An image state outside a dielectric

The image charge is 0.25, and its plane lies β = 2 behind the wall, so v = 0.0625/(z + 2). In atomic units H = −½ d²/dz² + V on the continuum z > 0, with a hard wall at 0 and V = −v. Enclose E, the lowest level.

Bounds are rounded outwards (lower ones down, upper ones up), and coefficients so as to lower each tangent and raise the parabola. Gaps and percentages come from the printed numbers.

Near 0, v ≈ 0.03125 − (1/64)z, and far out v ≈ 0.0625/z − 0.125/z². Since V ≥ −0.0625/z, the Coulomb level with no nodes, n = 1, gives E ≥ −0.0625²/(2·1²) = −1/512. V is convex in 1/z, so it lies above its tangent at z = 19, −0.000284 − 0.05117/z. Hence E ≥ −0.000284 − 0.05117²/(2·1²) ≥ −0.001594. V is concave in z², so it lies below the parabola −0.002196 + 0.0000004429z² that touches at z = 40. Its frequency is ω = √0.0000008858, so E ≤ −0.002196 + 1.5ω ≤ −0.000784.

The positive function ψ = z (z + 4.3)^(0.1591) exp(−0.054z) has
  Hψ/ψ = V − 0.001458 + 0.017/z + 0.0455914/(z + 4.3) + 0.066893595/(z + 4.3)².
Interval arithmetic shows that this exceeds −0.00147 everywhere, so by Barta's theorem E does too.
Some values, each from the unrounded v:
z | z·v | V | tangent | parabola | Hψ/ψ
0.9 | 0.0194 | −0.0216 | −0.0571 | −0.00220 | 0.00712
3 | 0.0375 | −0.0125 | −0.0173 | −0.00219 | −7.91e-4
8 | 0.0500 | −0.00625 | −0.00668 | −0.00217 | −0.00143
20 | 0.0568 | −0.00284 | −0.00284 | −0.00202 | −0.00146
30 | 0.0586 | −0.00195 | −0.00199 | −0.00180 | −0.00146
50 | 0.0601 | −0.00120 | −0.00131 | −0.00109 | −0.00146
80 | 0.0610 | −7.62e-4 | −9.24e-4 | 6.39e-4 | −0.00146
200 | 0.0619 | −3.09e-4 | −5.40e-4 | 0.0155 | −0.00146

Temple's E ≥ ⟨H⟩ − variance/(ρ − ⟨H⟩) needs a floor ρ under all but one level. The tangent at z = 67, with n = 2, gives −0.0000263 − 0.05893²/(2·2²) ≥ −0.0004604. That is used as ρ. The trial φ = z (1 + 0.077z)exp(−0.077z) has Hφ = z (0.0088935 − 0.0002282665z)exp(−0.077z) + Vφ, so ⟨H⟩ ≈ 0.0012705 − 0.0026972 = −0.0014267, the first term being kinetic, with variance 2.52e-7. Subtracting 2.52e-7/9.66e-4 gives E ≥ −0.00169.

Lehmann's and Ritz's bounds from z (1 + αz)exp(−αz), with a geometric sequence of α chosen afresh in each row. The moments (uncertified) are Ritz's, and the variance is that of the mixture with the highest Temple bound. Gaps are relative to the binding at the best upper bound.
functions | first α | ratio | ⟨z⟩ | ⟨v⟩ | variance | lower | upper | gap/binding | seconds, given the α
1 | 0.077 | – | 27.8 | 0.00270 | 2.5e-7 | −0.00169 | −0.00142 | 0.19 | 0.01
2 | 0.064 | 3 | 31.6 | 0.00251 | 2.4e-8 | −0.001468 | −0.001443 | 0.017 | 0.01
3 | 0.064 | 2 | 30.4 | 0.00259 | 5.4e-9 | −0.0014529 | −0.0014477 | 0.0036 | 0.02
5 | 0.03 | 2 | 30.6 | 0.00258 | 2.8e-9 | −0.00144844 | −0.00144761 | 5.7e-4 | 0.02
8 | 0.06 | 1.5 | 30.5 | 0.00259 | 3.8e-12 | −0.0014478679 | −0.0014478659 | 1.4e-6 | 0.03
12 | 0.04 | 1.5 | 30.5 | 0.00259 | 4.0e-13 | −0.00144786752 | −0.00144786739 | 9.0e-8 | 0.03

So −0.00144786752 ≤ E ≤ −0.00144786739. Half of the variance comes from z < 3.5 with one function, and from z < 110 with 12. Relative to the binding energy, the earlier lower bounds fall short of the best upper one by 35% (Coulomb), 10% (tangent) and 1.5% (Barta). The state is bound by about 39.4 meV, 1.6 nm above the wall on average.

Varying β:
β | tangent | parabola | lower | upper
0.7 | −0.001803 | −0.000835 | −0.0017087 | −0.0017086
1.4 | −0.001681 | −0.000806 | −0.0015508 | −0.0015506
2 | −0.001594 | −0.000784 | −0.0014479 | −0.0014478
2.8 | −0.001493 | −0.000756 | −0.0013390 | −0.0013389
5.6 | −0.001245 | −0.000679 | −0.0010893 | −0.0010892